Bazley against Temple for masses 3, 1 and 20 and charges −1, −1 and 4

In the 3D continuum (ħ = 1), three particles with masses 3, 1 and 20 and charges −1, −1 and 4 have
H = p₁²/6 + p₂²/2 + p₃²/40 + 1/r₁₂ − 4/r₁₃ − 4/r₂₃.
E is the bottom of the spectrum at zero total momentum.

Final and intermediate bounds are rounded outwards (lower ones down, upper ones up), with the masses around a fixed centre rounded up. Gaps come from the printed bounds.

1. Bazley's projection. Since p₃² = (p₁ + p₂)² = 2p₁²/3 − 2p₂² + 3((1/3)p₁ + p₂)², the kinetic energy is at least that of masses 2.73 and 10/9 around a fixed centre. Without 1/r₁₂ the ground state is exp(−10.92r₁₃ − 40r₂₃/9), at −21.84 − 80/9 = −6914/225, and the next level is 20/3 higher. That alone gives E ≥ −30.729. The bare ground state has ⟨r₁₂⟩ = 3/21.84 + 3/(80/9) − (3·10.92² + 7·10.92·(40/9) + 3·(40/9)²)/(2·(3457/225)³) ≤ 0.3706, so by Cauchy–Schwarz 1/r₁₂ is at least 1/0.3706 times its projector. That lifts this one state and leaves the next level where it is.
E ≥ −6914/225 + min(1/0.3706, 20/3) ≥ −28.031. It also shows that H's second level is at least −24.063.

2. Unscreened exponents. For ψ = exp(−10.4r₁₃ − 3.81r₂₃),
Hψ/ψ = −34021943/1200000 − 1/(75r₁₃) + 0.0005/r₂₃ + 1/r₁₂ − 1.9812·cos θ, with θ the angle at 3.
1/r₁₃ has mean and standard deviation 10.4, and 1/r₂₃ has 3.81; cos θ has mean 0 and variance 1/3. These are independent. Particle 2's cloud has the potential 1/r − (3.81 + 1/r)e^(−7.62r), and ⟨1/r₁₂²⟩ = ∫k dk/((1 + k²/432.64)(1 + k²/58.0644))².
⟨1/r₁₂⟩ = 10.4·3.81·(10.4² + 3·10.4·3.81 + 3.81²)/14.21³ ≈ 3.33564
⟨1/r₁₂²⟩ = 2·39.624²·122.6761/93.6439² − 8·39.624⁴·ln(10.4/3.81)/93.6439³ ≈ 19.8132, so Var(1/r₁₂) ≈ 8.6867
⟨1/(r₁₂r₁₃)⟩ = 10.4²·3.81·18.02/14.21² ≈ 36.7755, so their covariance is about 2.0848
⟨1/(r₁₂r₂₃)⟩ = 3.81²·10.4·24.61/14.21² ≈ 18.3995, so their covariance is about 5.6907
⟨cos θ/r₁₂⟩ = 39.624²/14.21³ ≈ 0.54719
H's mean is −34021943/1200000 − (1/75)·10.4 + 0.0005·3.81 + 3.33564, between −25.153 and −25.152, so E ≤ −25.152. Its variance, about ((1/75)·10.4)² + (0.0005·3.81)² + 1.9812²/3 + 8.6867 − (2/75)·2.0848 + 0.001·5.6907 − 3.9624·0.54719, is at most 7.797.
Temple's inequality, mean − variance/(second level − mean), gives E ≥ −25.153 − 7.797/(25.152 − 24.063) ≥ −32.313.

3. Screened exponents. For ψ = exp(−10.3r₁₃ − 3r₂₃),
Hψ/ψ = −300707/12000 − 31/(600r₁₃) − 0.85/r₂₃ + 1/r₁₂ − 1.545·cos θ.
1/r₁₃ has mean and standard deviation 10.3, and 1/r₂₃ has 3.
⟨1/r₁₂⟩ = 10.3·3·(10.3² + 3·10.3·3 + 3²)/13.3³ ≈ 2.729155
⟨1/r₁₂²⟩ = 2·30.9²·115.09/97.09² − 8·30.9⁴·ln(10.3/3)/97.09³ ≈ 13.48507, so Var(1/r₁₂) ≈ 6.0368
⟨1/(r₁₂r₁₃)⟩ = 10.3²·3·16.3/13.3² ≈ 29.32784, so their covariance is about 1.2175
⟨1/(r₁₂r₂₃)⟩ = 3²·10.3·23.6/13.3² ≈ 12.36769, so their covariance is about 4.1802
⟨cos θ/r₁₂⟩ = 30.9²/13.3³ ≈ 0.40585
H's mean is −300707/12000 − (31/600)·10.3 − 0.85·3 + 2.729155, between −25.412 and −25.411, so E ≤ −25.411. Its variance, about ((31/600)·10.3)² + (0.85·3)² + 1.545²/3 + 6.0368 − (31/300)·1.2175 − 1.7·4.1802 − 3.09·0.40585, is at most 5.132.
Temple's inequality gives E ≥ −25.412 − 5.132/(25.411 − 24.063) ≥ −29.220.

4. Retuned exponents, aimed at Temple's bound. For ψ = exp(−10.4r₁₃ − 3.26r₂₃),
Hψ/ψ = −7893047/300000 − 1/(75r₁₃) − 0.577/r₂₃ + 1/r₁₂ − 1.6952·cos θ.
1/r₁₃ has mean and standard deviation 10.4, and 1/r₂₃ has 3.26.
⟨1/r₁₂⟩ = 10.4·3.26·(10.4² + 3·10.4·3.26 + 3.26²)/13.66³ ≈ 2.932963
⟨1/r₁₂²⟩ = 2·33.904²·118.7876/97.5324² − 8·33.904⁴·ln(10.4/3.26)/97.5324³ ≈ 15.49110, so Var(1/r₁₂) ≈ 6.8888
⟨1/(r₁₂r₁₃)⟩ = 10.4²·3.26·16.92/13.66² ≈ 31.97299, so their covariance is about 1.4702
⟨1/(r₁₂r₂₃)⟩ = 3.26²·10.4·24.06/13.66² ≈ 14.25157, so their covariance is about 4.6901
⟨cos θ/r₁₂⟩ = 33.904²/13.66³ ≈ 0.45097
H's mean is −7893047/300000 − (1/75)·10.4 − 0.577·3.26 + 2.932963, between −25.397 and −25.396, so E ≤ −25.396. Its variance, about ((1/75)·10.4)² + (0.577·3.26)² + 1.6952²/3 + 6.8888 − (2/75)·1.4702 − 1.154·4.6901 − 3.3904·0.45097, is at most 4.424.
Temple's inequality gives E ≥ −25.397 − 4.424/(25.396 − 24.063) ≥ −28.716.

Result: −28.031 ≤ E ≤ −25.411. Relative to the trial state's total binding, 25.411, the gaps are 20.9% (no repulsion), 10.3% (Bazley), 27.2% (Temple, unscreened exponents), 15.0% (Temple, screened exponents) and 13.0% (Temple, retuned exponents). A large basis gives −25.441 (uncertified), 2.59 above the lower bound and 0.03 below the upper. By Eckart's inequality, the ground state's weight in exp(−10.3r₁₃ − 3r₂₃) is at least (25.411 − 24.063)/(28.031 − 24.063) ≥ 0.33.

Second case. Three particles with masses 3, 1 and 20 and charges −1/2, −1 and 4 have
H = p₁²/6 + p₂²/2 + p₃²/40 + 1/(2r₁₂) − 2/r₁₃ − 4/r₂₃.

1. Bazley's projection. Since p₃² = (p₁ + p₂)² = p₁²/3 − p₂²/2 + (3/2)((2/3)p₁ + p₂)², the kinetic energy is at least that of masses 20/7 and 1.03 around a fixed centre. Without 1/(2r₁₂) the ground state is exp(−40r₁₃/7 − 4.12r₂₃), at −40/7 − 8.24 = −2442/175, and the next level is 30/7 higher. That alone gives E ≥ −13.955. The bare ground state has ⟨r₁₂⟩ = 3/(80/7) + 3/8.24 − (3·(40/7)² + 7·(40/7)·4.12 + 3·4.12²)/(2·(1721/175)³) ≤ 0.4617, so by Cauchy–Schwarz 1/(2r₁₂) is at least (1/2)/0.4617 times its projector.
E ≥ −2442/175 + min((1/2)/0.4617, 30/7) ≥ −12.872. It also shows that H's second level is at least −9.669.

2. Unscreened exponents. For ψ = exp(−5.22r₁₃ − 3.81r₂₃),
Hψ/ψ = −12.8435625 + 0.001/r₁₃ + 0.0005/r₂₃ + 1/(2r₁₂) − 0.99441·cos θ, with θ the angle at 3.
1/r₁₃ has mean and standard deviation 5.22, and 1/r₂₃ has 3.81; cos θ has mean 0 and variance 1/3. These are independent. Particle 2's cloud has the potential 1/r − (3.81 + 1/r)e^(−7.62r), and ⟨1/r₁₂²⟩ = ∫k dk/((1 + k²/108.9936)(1 + k²/58.0644))².
⟨1/r₁₂⟩ = 5.22·3.81·(5.22² + 3·5.22·3.81 + 3.81²)/9.03³ ≈ 2.739648
⟨1/r₁₂²⟩ = 2·19.8882²·41.7645/12.7323² − 8·19.8882⁴·ln(5.22/3.81)/12.7323³ ≈ 12.87223, so Var(1/r₁₂) ≈ 5.3666
⟨1/(r₁₂r₁₃)⟩ = 5.22²·3.81·12.84/9.03² ≈ 16.34766, so their covariance is about 2.0467
⟨1/(r₁₂r₂₃)⟩ = 3.81²·5.22·14.25/9.03² ≈ 13.24219, so their covariance is about 2.8041
⟨cos θ/r₁₂⟩ = 19.8882²/9.03³ ≈ 0.53719
H's mean is −12.8435625 + 0.001·5.22 + 0.0005·3.81 + (1/2)·2.739648, between −11.467 and −11.466, so E ≤ −11.466. Its variance, about (0.001·5.22)² + (0.0005·3.81)² + 0.99441²/3 + (1/4)·5.3666 + 0.001·2.0467 + 0.0005·2.8041 − 0.99441·0.53719, is at most 1.141.
Temple's inequality, mean − variance/(second level − mean), gives E ≥ −11.467 − 1.141/(11.466 − 9.669) ≥ −12.102.

3. Screened exponents. For ψ = exp(−5r₁₃ − 3.6r₂₃),
Hψ/ψ = −34787/3000 − 1/(12r₁₃) − 0.22/r₂₃ + 1/(2r₁₂) − 0.9·cos θ.
1/r₁₃ has mean and standard deviation 5, and 1/r₂₃ has 3.6.
⟨1/r₁₂⟩ = 5·3.6·(5² + 3·5·3.6 + 3.6²)/8.6³ ≈ 2.602412
⟨1/r₁₂²⟩ = 2·18²·37.96/12.04² − 8·18⁴·ln(5/3.6)/12.04³ ≈ 11.61984, so Var(1/r₁₂) ≈ 4.8473
⟨1/(r₁₂r₁₃)⟩ = 5²·3.6·12.2/8.6² ≈ 14.84586, so their covariance is about 1.8338
⟨1/(r₁₂r₂₃)⟩ = 3.6²·5·13.6/8.6² ≈ 11.91563, so their covariance is about 2.5469
⟨cos θ/r₁₂⟩ = 18²/8.6³ ≈ 0.50939
H's mean is −34787/3000 − (1/12)·5 − 0.22·3.6 + (1/2)·2.602412, between −11.504 and −11.503, so E ≤ −11.503. Its variance, about ((1/12)·5)² + (0.22·3.6)² + 0.9²/3 + (1/4)·4.8473 − (1/12)·1.8338 − 0.22·2.5469 − 0.9·0.50939, is at most 1.112.
Temple's inequality gives E ≥ −11.504 − 1.112/(11.503 − 9.669) ≥ −12.111.

4. Retuned exponents, aimed at Temple's bound. For ψ = exp(−5.1r₁₃ − 3.7r₂₃),
Hψ/ψ = −12.1725 − 0.045/r₁₃ − 0.115/r₂₃ + 1/(2r₁₂) − 0.9435·cos θ.
1/r₁₃ has mean and standard deviation 5.1, and 1/r₂₃ has 3.7.
⟨1/r₁₂⟩ = 5.1·3.7·(5.1² + 3·5.1·3.7 + 3.7²)/8.8³ ≈ 2.66683
⟨1/r₁₂²⟩ = 2·18.87²·39.7/12.32² − 8·18.87⁴·ln(5.1/3.7)/12.32³ ≈ 12.1993, so Var(1/r₁₂) ≈ 5.0873
⟨1/(r₁₂r₁₃)⟩ = 5.1²·3.7·12.5/8.8² ≈ 15.5341, so their covariance is about 1.9333
⟨1/(r₁₂r₂₃)⟩ = 3.7²·5.1·13.9/8.8² ≈ 12.5321, so their covariance is about 2.6648
⟨cos θ/r₁₂⟩ = 18.87²/8.8³ ≈ 0.52251
H's mean is −12.1725 − 0.045·5.1 − 0.115·3.7 + (1/2)·2.66683, between −11.495 and −11.494, so E ≤ −11.494. Its variance, about (0.045·5.1)² + (0.115·3.7)² + 0.9435²/3 + (1/4)·5.0873 − 0.045·1.9333 − 0.115·2.6648 − 0.9435·0.52251, is at most 0.9159.
Temple's inequality gives E ≥ −11.495 − 0.9159/(11.494 − 9.669) ≥ −11.997.

Result: −11.997 ≤ E ≤ −11.503. Relative to the trial state's total binding, 11.503, the gaps are 21.3% (no repulsion), 11.9% (Bazley), 5.2% (Temple, unscreened exponents), 5.3% (Temple, screened exponents) and 4.3% (Temple, retuned exponents). A large basis gives −11.519 (uncertified). By Eckart's inequality, the ground state's weight in exp(−5r₁₃ − 3.6r₂₃) is at least (11.503 − 9.669)/(11.997 − 9.669) ≥ 0.78.